Casimir inequalities for a spin-½ Heisenberg strip with two sites, two hexagons and one octagon per cell

Each cell n ∈ ℤ has spins aₙ and bₙ of length ½ (ħ = 1), and

H = Σₙ [3 aₙ·bₙ − 2 (aₙ·bₙ₊₁ + bₙ·aₙ₊₂)].

Bound the ground-state energy per cell, e, in exact rationals by adding angular momenta.

Bounds and percentage ranges are rounded outwards (lower ends down, upper ends up), but a fraction's decimal after ≈ is rounded to the nearest. The gap and percentages come from the printed bounds.

Averaged over n, let x = ⟨aₙ·bₙ⟩, y = ⟨aₙ·bₙ₊₁⟩ and z = ⟨bₙ·aₙ₊₂⟩, so that e = 3x − 2y − 2z. A block here is two groups of spins, with one coupling inside each and one between them. The pairs in a group of total length A add up to [A(A + 1) − Σs(s + 1)]/2, and groups of lengths A ≥ B have a scalar product in [−B(A + 1), AB]. A block's lowest level, averaged over its images under the lattice's symmetries, is a linear inequality on the means, and a linear program combines these.

Single bonds give x ≥ −3/4, y ≤ 1/4 and z ≤ 1/4, so e ≥ −9/4 − 1/2 − 1/2 = −13/4 = −3.25. Such blocks of three, four, five or six gain nothing in x, y and z alone.

Bring in the uncoupled p = ⟨aₙ·aₙ₊₁ + bₙ·bₙ₊₁⟩/2, q = ⟨aₙ·aₙ₊₂ + bₙ·bₙ₊₂⟩/2 and r = ⟨aₙ·bₙ₊₂⟩, which must cancel in the end:
- With a₁ + b₁ of length 0 or 1, −2 b₂·(a₁ + b₁) + a₁·b₁ is at least 0 − 3/4 = −3/4 or −1 + 1/4 = −3/4, so x − 2y − 2p ≥ −3/4.
- With a₁ + b₁ of length 0 or 1, −2 a₃·(a₁ + b₁) + a₁·b₁ is at least 0 − 3/4 = −3/4 or −1 + 1/4 = −3/4, so x − 2z − 2q ≥ −3/4.
- (a₁ + b₁ + b₃)² ≥ 3/4 (spin ½ or more) puts its three pairs' sum at or above (3/4 − 3×3/4)/2, so x + q + r ≥ −3/4.
- With a₁ + a₂ of length 0 or 1, −2 b₃·(a₁ + a₂) + a₁·a₂ is at least 0 − 3/4 = −3/4 or −1 + 1/4 = −3/4, so −2y + p − 2r ≥ −3/4.
Then e = (2/3)x + (1/3)(x − 2y − 2p) + (2/3)(x − 2z − 2q) + (4/3)(x + q + r) + (2/3)(−2y + p − 2r) − (2/3)z ≥ −1/2 − 1/4 − 1/2 − 1 − 1/2 − 1/6 = −35/12 ≈ −2.9167. An optimal point is x = −3/4, y = 1/12, z = 1/4, p = −1/12, q = −1/4, r = 1/4.

All two-group blocks of up to six among seven consecutive spins (ordered a₁, b₁, a₂, …), with 9 unknowns, stay at −35/12. The uncoupled p, q and r were picked with hindsight, by trying subsets of the means in this program's certificate.

From above, take products of blocks in which two groups at full length are coupled to their least total spin. The projection theorem gives the moments, and a bond between blocks has their product. Periods of 1, 2, 3 and 4 cells were searched.
- Single spins, repeated every three cells: point a₁, b₂ up and b₁, a₂, a₃, b₃ down. Then x = (−2×1/4 + 1/4)/3 = −1/12, y = 1/4 and z = 1/4, so e ≤ −5/4 = −1.25.
- Pairs, repeated every cell: couple a₁ with b₁ to a singlet, so that ⟨a₁·b₁⟩ = −3/4. Then x = −3/4, y = 0 and z = 0, so e ≤ −9/4 = −2.25.
- Up to five spins: nothing lower was found.

Numerically, weighted clusters of 13 spins certify e ≥ −2.455 (2 s for the best cluster tried), and a matrix-product state of bond dimension 32 certifies e ≤ −2.443 (0.5 s). The gap between the rational bounds −35/12 and −9/4 is 0.667, about 27% of |e| ≈ 2.443. By the numerical bounds, the rational lower bound's own error is 69 to 72% of that gap.

The matrix-product state has x = −0.6945, y = 0.0844, z = 0.0958, p = −0.0820, q = −0.1005 and r = 0.0766 (uncertified). Its excess over −35/12 is the sum of each inequality's slack times its multiplier:

inequality | slack | multiplier | product
x ≥ −3/4 | 0.0555 | 2/3 | 0.0370
x − 2y − 2p ≥ −3/4 | 0.0507 | 1/3 | 0.0169
x − 2z − 2q ≥ −3/4 | 0.0649 | 2/3 | 0.0433
x + q + r ≥ −3/4 | 0.0316 | 4/3 | 0.0421
−2y + p − 2r ≥ −3/4 | 0.3460 | 2/3 | 0.2307
z ≤ 1/4 | 0.1542 | 2/3 | 0.1028

These products, from the rounded means, add up to 0.4728.